Solvable potentials from below for a Coulomb-plus-linear potential in five dimensions

(a) A particle in five dimensions has H = −∇² + V with V = r/4 − 4/r (ħ²/2m = 1). E₀ < E₁ < … are its levels with angular momentum ℓ = 3. Bound the first levels from below, each by its own solvable potential, and enclose the spacing E₁ − E₀.
(b) As in (a), with V = 4r − 4/r.

Bounds are rounded outwards (lower ones down, upper ones up). Percentages and bounds on E₁ − E₀ come from the rounded numbers as printed.

(a) Writing ψ = r³Yf(r), with Y a spherical harmonic, makes f a radial function in 11 dimensions, with ∇²f = f″ + 10f′/r and weight r¹⁰.

By the min–max principle, V ≥ V₀ + C everywhere puts each level at least C above the matching level of V₀. The best V₀ can differ for each n.

Level n = 0. The Coulomb potential V₀ = −10/r has levels eₙ = −25/(n + 5)². Since
  r(V − V₀ − 120/49) = r²/4 − 120r/49 + 6 = (1/4)(r − 240/49)² + 6/2401 ≥ 0
min–max gives E₀ ≥ −1 + 120/49 = 71/49.

Level n = 1. The Coulomb potential V₀ = −40/(3r) has levels eₙ = −400/(9(n + 5)²). Since
  r(V − V₀ − 64/21) = r²/4 − 64r/21 + 28/3 = (1/4)(r − 128/21)² + 20/441 ≥ 0
min–max gives E₁ ≥ −100/81 + 64/21 = 1028/567.

Level n = 2. The Coulomb potential V₀ = −15/r has levels eₙ = −225/(4(n + 5)²). Since
  r(V − V₀ − 53/16) = r²/4 − 53r/16 + 11 = (1/4)(r − 53/8)² + 7/256 ≥ 0
min–max gives E₂ ≥ −225/196 + 53/16 = 1697/784.

Upper bounds. The eigenvalues of H on any two-dimensional subspace, its Ritz values, lie above E₀ and E₁ in turn. Take φ = r³ e^(−3r/2) and the orthogonal χ = (r − 17/3)φ. Matrix elements are taken as (g, Hh) = ∫(g′h′ + Vgh). Averaging over the normalized φ², ⟨rⁿ⁺¹⟩/⟨rⁿ⟩ = (n + 17)/3, so ⟨1/r²⟩ = 3/80, ⟨1/r⟩ = 3/16, ⟨r⟩ = 17/3, ⟨r²⟩ = 34 and ⟨r³⟩ = 646/3. Then
  (φ, Hφ) = ⟨r/4 + 9/4 − 13/r + 9/r²⟩ = 17/12 + 9/4 − 39/16 + 27/80 = 47/30
  (φ, Hχ) = ⟨r²/4 + 5r/6 − 109/4 + 257/(3r) − 51/r²⟩ = 17/2 + 85/18 − 109/4 + 257/16 − 153/80 = 11/90
  (χ, Hχ) = ⟨r³/4 − 7r²/12 − 1205r/36 + 3031/12 − 4981/(9r) + 289/r²⟩ = 323/6 − 119/6 − 20485/108 + 3031/12 − 4981/48 + 867/80 = 1073/270
  ‖χ‖² = ⟨r² − 34r/3 + 289/9⟩ = 34 − 578/9 + 289/9 = 17/9
The Ritz values solve (E − 47/30)(E − 1073/510) = 121/15300, so E₀ ≤ 156/85 − √((137/510)² + 121/15300) < 1.56 and E₁ ≤ 156/85 + √((137/510)² + 121/15300) < 2.12.

So 1.44 ≤ E₀ ≤ 1.56 and 1.81 ≤ E₁ ≤ 2.12, which gives 0.25 ≤ E₁ − E₀ ≤ 0.68. Numerically (not certified) the levels are 1.548, 2.111 and 2.616, so the lower bounds 1.44, 1.81 and 2.16 miss by 19%, 53% and 81% of the first spacing.

(b) Level n = 0. The Coulomb potential V₀ = −25/r has levels eₙ = −625/(4(n + 5)²). Since
  r(V − V₀ − 458/25) = 4r² − 458r/25 + 21 = 4(r − 229/100)² + 59/2500 ≥ 0
min–max gives E₀ ≥ −25/4 + 458/25 = 1207/100.

Level n = 1. The Coulomb potential V₀ = −30/r has levels eₙ = −225/(n + 5)². Since
  r(V − V₀ − 61/3) = 4r² − 61r/3 + 26 = 4(r − 61/24)² + 23/144 ≥ 0
min–max gives E₁ ≥ −25/4 + 61/3 = 169/12.

Level n = 2. The Coulomb potential V₀ = −40/r has levels eₙ = −400/(n + 5)². Since
  r(V − V₀ − 24) = 4r² − 24r + 36 = 4(r − 3)² ≥ 0
min–max gives E₂ ≥ −400/49 + 24 = 776/49.

Upper bounds. Take φ = r⁴ e^(−4r) and the orthogonal χ = (r − 19/8)φ. Averaging over the normalized φ², ⟨rⁿ⁺¹⟩/⟨rⁿ⟩ = (n + 19)/8, so ⟨1/r²⟩ = 32/153, ⟨1/r⟩ = 4/9, ⟨r⟩ = 19/8, ⟨r²⟩ = 95/16 and ⟨r³⟩ = 1995/128. Then
  (φ, Hφ) = ⟨4r + 16 − 36/r + 16/r²⟩ = 19/2 + 16 − 16 + 512/153 = 3931/306
  (φ, Hχ) = ⟨4r² + 13r/2 − 78 + 211/(2r) − 38/r²⟩ = 95/4 + 247/16 − 78 + 422/9 − 1216/153 = 35/272
  (χ, Hχ) = ⟨4r³ − 3r² − 1559r/16 + 1221/4 − 4769/(16r) + 361/(4r²)⟩ = 1995/32 − 285/16 − 29621/128 + 1221/4 − 4769/36 + 2888/153 = 93431/19584
  ‖χ‖² = ⟨r² − 19r/4 + 361/64⟩ = 95/16 − 361/32 + 361/64 = 19/64
The Ritz values solve (E − 3931/306)(E − 93431/5814) = 1225/21964, so E₀ ≤ 4670/323 − √((9371/5814)² + 1225/21964) < 12.83 and E₁ ≤ 4670/323 + √((9371/5814)² + 1225/21964) < 16.09.

So 12.07 ≤ E₀ ≤ 12.83 and 14.08 ≤ E₁ ≤ 16.09, which gives 1.25 ≤ E₁ − E₀ ≤ 4.02. Numerically (not certified) the levels are 12.804, 16.025 and 18.980, so the lower bounds 12.07, 14.08 and 15.83 miss by 23%, 60% and 98% of the first spacing.